Relaxation rate of a facilitated spin chain with a softened constraint

In equilibrium the sites of an infinite chain independently hold 0 or 1, with probabilities 1/3 and 2/3. Site i is redrawn at rate 1 if at least one of the sets {i + 1}, {i + 2} and {i + 3} holds only 1's, and at rate 1/20 otherwise. Bound the generator's gap Δ.

All bounds are rounded outwards (lower ones down, upper ones up). The percentage width comes from the printed bounds, as does the percentage after “at least”, which is rounded down.

Minus the generator is H = Σhᵢ, where hᵢ = g(1 − average over site i), and the rate g depends on the context, which is written with a dot for that site. Comparison with independent sites gives Δ ≥ 1/20.

On 2 free sites (in parentheses) between fixed ones, the nonzero blocks of H are
(00,01,10,11)000: [[4,−2,−2,0], [−1,41,0,−40], [−1,0,3,−2], [0,−20,−1,21]]/60, characteristic polynomial x(20x − 1)(1200x² − 1320x + 101), eigenvalues 0, 1/20, (33 − √786)/60, (33 + √786)/60
(00,01,10,11)001: [[42,−40,−2,0], [−20,60,0,−40], [−1,0,41,−40], [0,−20,−20,40]]/60, characteristic polynomial x(x − 1)(60x² − 123x + 44), eigenvalues 0, 0.462, 1, 1.59
(00,01,10,11)010 (and 5 more with this spectrum): [[4,−2,−2,0], [−1,3,0,−2], [−1,0,3,−2], [0,−1,−1,2]]/3, eigenvalues 0, 1 (×2), 2

On 3 free sites, the slowest blocks of H are
(000,001,010,011,100,101,110,111)000: [[6,−2,−2,0,−2,0,0,0], [−1,81,0,−40,0,−40,0,0], [−1,0,43,−2,0,0,−40,0], [0,−20,−1,61,0,0,0,−40], [−1,0,0,0,5,−2,−2,0], [0,−20,0,0,−1,61,0,−40], [0,0,−20,0,−1,0,23,−2], [0,0,0,−20,0,−20,−1,41]]/60, eigenvalues 0, 1/20, (33 − √786)/60, 0.116, 1.01, …
(000,001,010,011,100,101,110,111)001: [[44,−40,−2,0,−2,0,0,0], [−20,100,0,−40,0,−40,0,0], [−1,0,81,−40,0,0,−40,0], [0,−20,−20,80,0,0,0,−40], [−1,0,0,0,43,−40,−2,0], [0,−20,0,0,−20,80,0,−40], [0,0,−20,0,−1,0,61,−40], [0,0,0,−20,0,−20,−20,60]]/60, eigenvalues 0, 0.462, 0.560, 1, 1.13, …

A short certificate, checked exactly, is M = 0.05{h₁,h₂} + 0.15{h₂,h₃} + 0.8{h₃,h₄} + 0.25{h₁,h₃} + 0.75{h₂,h₄} + {h₁,h₄} + ΣᵢΣ_P aᵢ(P) g(P) Pᵢ ≥ 0, where h = Σg(P) P, with one projector P for each context:
context | g | a₁, a₂, a₃, a₄ | g − Σa
·000 | 1/20 | −0.1, 0, −0.05, 0.02 | 0.18
·001 | 1 | 2.2, −0.95, −0.7, 0.27 | 0.18
·010 | 1 | 0.4, 1.1, −0.7, 0.02 | 0.18
·011 | 1 | −0.3, 1.6, −0.5, 0.02 | 0.18
·100 | 1 | 0.03, 0.1, 0.65, 0.04 | 0.18
·101 | 1 | −0.53, 0.1, 1.2, 0.05 | 0.18
·110 | 1 | −0.06, −0.21, 1.08, 0.01 | 0.18
·111 | 1 | 0.24, 0, 0.5, 0.08 | 0.18
The anticommutators have total weight 1 at each distance up to 3, as in H², and farther terms commute and have products ≥ 0. So the translates of M add up to at most H² − 0.18H, and Δ ≥ 0.18.

Upper bounds. A test function Σₓe^(ikx)uₓ gives Δ ≤ f/S, its Dirichlet form over its variance, per site. Below, [w] is 1 where the string w occurs and 0 elsewhere. For u = [0] at k = 0, f sums probability × rate × |change|² over one direction of each move that contributes: (1→0)000 2/81 × 1/60 × 1; (1→0)001 4/81 × 1/3 × 1; (1→0)01 4/27 × 1/3 × 1; (1→0)1 4/9 × 1/3 × 1. S is the Fourier sum of the covariances at all distances, and both come from unrounded values. The best few distinct bounds from each length of string, with k the best multiple of π/2 or π/3 for each u:
u | mean | covariance at distance 0, 1, … | k | S | f | Δ ≤
[0] | 1/3 | 2/9 | 0 | 2/9 | 521/2430 | 521/540
[10] | 2/9 | 14/81, −4/81 | π | 22/81 | 241/810 | 241/220
[11] | 4/9 | 20/81, 8/81 | 0 | 4/9 | 1781/3645 | 1.10
[101] | 4/27 | 92/729, −16/729, 8/729 | π | 140/729 | 0.218 | 1.14
[111] | 8/27 | 152/729, 80/729, 32/729 | 0 | 376/729 | 0.644 | 1.25
[0000] | 1/81 | 80/6561, 26/6561, 8/6561, 2/6561 | 0 | 152/6561 | 346/10935 | 519/380
[00000] | 1/243 | 242/59049, 80/59049, 26/59049, 8/59049, … | 0 | 158/19683 | 0.0108 | 1.35
[000000] | 1/729 | 0.00137, 0.000455, 80/531441, 26/531441, … | 0 | 0.00272 | 0.00370 | 1.37
Optimizing u on 2, 3, 7, 9 sites (2, 4, 64, 256 parameters, 0.7 s) gives Δ ≤ 0.963, 0.956, 0.900, 0.897.

Lower bounds. Let εₘ be the least nonzero level of m consecutive terms with the worst fixed boundary. Terms more than 3 apart commute, so their products are ≥ 0, and ‖h‖ ≤ 1. Squaring the block and adding its translates, as Knabe did, then gives Δ ≥ (mεₘ − 3²)/(m − 3), which no length below makes positive. More flexibly, a semidefinite program makes Σᵢⱼhᵢhⱼ/(m − |i − j|) − γΣhᵢ/m + Y⊗1 − 1⊗Y ≥ 0 on the block, where Y acts on the excited states of m − 1 terms, within each class of strings that they connect. Over all translates Y cancels and only distant products are missing, so H² ≥ γH and Δ ≥ γ.
m | largest matrix | εₘ ≥ | that boundary | unknowns in Y | γ | seconds
4 | 16 | 1/20 | …000 | 224 | 0.230 | 0.1
5 | 32 | 1/20 | …000 | 960 | 0.295 | 0.7
6 | 64 | 1/20 | …000 | 3968 | 0.360 | 20
7 | 128 | 0.049999 | …000 | – | not run | 0.07
8 | 256 | 0.049999 | …000 | – | not run | 0.3

What mattered at m = 5. Each version of that inequality is limited by a worst block state (uncertified), whose products at distance 0, 1, … add up to about the best γ, in units of its energy. With Y = 0 it has ≈0, ≈0, ≈0, ≈0, 100% of its energy on successive terms, whereas Y forces equal shares.
version | % of its energy in the leading contexts | products by distance | γ
Y = 0 | ·000: 100 | 0.0500, ≈0, ≈0, ≈0, ≈0 | 0.0499
no products beyond distance 3 | ·000: 99, the rest: 1 | 0.062, 0.059, 0.056, 0.053 | 0.230
full | ·000: 99, the rest: 1 | 0.064, 0.059, 0.056, 0.052, 0.065 | 0.295

So 0.360 ≤ Δ ≤ 0.897, a width of 60% of the upper bound. The level ε₈ ≤ 0.050001, with ≈0, ≈0, ≈0, ≈0, ≈0, ≈0, ≈0, 100% of its energy on successive terms, lies at least 86% below Δ: the ends put it inside the bulk gap.